A strict-correlation bound on the ground state of five electrons hopping on 8 sites of a triangular lattice

A finite lattice model has five spin-½ electrons, at most two per site. Along two unit vectors at 60°, the sites are A (4,0), B (2,1), C (3,1), D (0,2), E (1,2), F (2,2), G (3,2), H (2,3):

        A
     B C
  D E F G
       H

The Coulomb pair energy 100/r is rounded to w = 100, 58, 50, 38, 33, 29 at squared distances r² = 1, 3, 4, 7, 9, 12. A pair on one site has w = 200. A trap 5r² around F gives the rounded site energies v = A 20, B 5, C 5, D 20, E 5, F 0, G 5, H 5. With n_i counting the particles on site i, the Hamiltonian is Ĥ = T + Σ v_i n_i + W, where W is the total repulsion and T hops with amplitude −t = −15 along the bonds AC, BC, BE, BF, CF, CG, DE, EF, FG, FH, GH. E₀ is its lowest eigenvalue.

Bounds are rounded outwards (lower ones down, upper ones up). Gaps come from the printed numbers.

The pair energies are
    A   B   C   D   E   F   G   H
A 200  58 100  29  38  50  58  38
B     200 100  58 100 100  58  50
C         200  38  58 100 100  58
D             200 100  50  33  38
E                 200 100  50  58
F                     200 100 100
G                         200 100
H                             200

Upper bounds. Without hopping, the best configuration (list of occupied sites) is ABDGH, with repulsion 58 + 29 + 58 + 38 + 58 + 58 + 50 + 33 + 38 + 100 = 520 and site energy 55, so E₀ ≤ 575. A trial vector from diagonalizing 1568 states of least |S_z| gives E₀ ≤ 524.55, with ⟨n⟩ = A 0.98, B 0.64, C 0.19, D 0.98, E 0.33, F 0.26, G 0.69, H 0.93. Gaps are relative to the 50.45 that hopping gains.

Lower bounds. For any potential u, Ĥ = (T + Σ (v_i + u_i) n_i) + (W − Σ u_i n_i). The first part describes free fermions, and is at least the sum of its lowest filled levels, which are rounded down here. The second is classical, and is at least its minimum over the 504 configurations.
1. Take u = 0. The filled levels sum to −2·45.94 − 2·12.18 − 3.35 = −119.59. The classical minimum is 520, at ABDGH. So E₀ ≥ 400.41 (gap 246%).
2. Take u = −v, which leaves bare hopping. The filled levels sum to −2·49.64 − 2·19.29 − 12.38 = −150.24. The classical minimum is 520 + 55 = 575, at ABDGH. So E₀ ≥ 424.76 (gap 198%).
3. Take the mean field of the trial occupations, Σ_{j≠i} w_ij ⟨n_j⟩ + 100⟨n_i⟩, rounded and shifted: u = (8, 67, 111, 0, 83, 127, 75, 50). The filled levels sum to 2·16.39 + 2·24.84 + 39.63 = 122.09. The classical minimum is 555 − 252 = 303, at ACDEH. So E₀ ≥ 425.09 (gap 197%).
4. Maximize over u, which is Kohn–Sham theory with the strictly correlated functional, and round: u = (0, 29, 52, 5, 49, 88, 37, 21). The filled levels sum to 2·0.26 + 2·16.18 + 16.37 = 49.25. The classical minimum is 571 − 143 = 428, at ABDFH (tied with ABDGH and ACDEH). So E₀ ≥ 477.25 (gap 94%).

Before u is rounded, mixtures of the free ground states and of the classical minima share one density, A 1.00, B 0.56, C 0.36, D 1.00, E 0.44, F 0.23, G 0.50, H 0.91 (uncertified). The gap of 47.30 has two sources: the trial vector lies 27.37 above step 4's sum of levels and 19.93 above its classical minimum. Eight of the vector's likeliest configurations are
configuration | repulsion W | Σu | W − Σu above its minimum | probability
ABDGH | 520 | 92 | 0 | 0.339
ADEGH | 542 | 112 | 2 | 0.136
ABDFH | 571 | 143 | 0 | 0.084
ABCDH | 567 | 107 | 32 | 0.055
ACDEH | 555 | 127 | 0 | 0.049
ABDFG | 594 | 159 | 7 | 0.035
ADFGH | 596 | 151 | 17 | 0.031
ADEFH | 601 | 163 | 10 | 0.031

Changing the hopping, with u optimized anew and each gap relative to that hopping's gain:
t | E₀ ≥, with u = 0 | E₀ ≥, best u | E₀ ≤ | gap
2 | 522.6 | 568.77 | 574.18 | 660%
5 | 496.2 | 552.62 | 569.53 | 309%
15 | 400.4 | 477.25 | 524.55 | 94%
20 | 351.2 | 435.30 | 490.79 | 66%
50 | 52.9 | 163.26 | 241.51 | 23%
200 | −1447.9 | −1293.50 | −1206.99 | 4.9%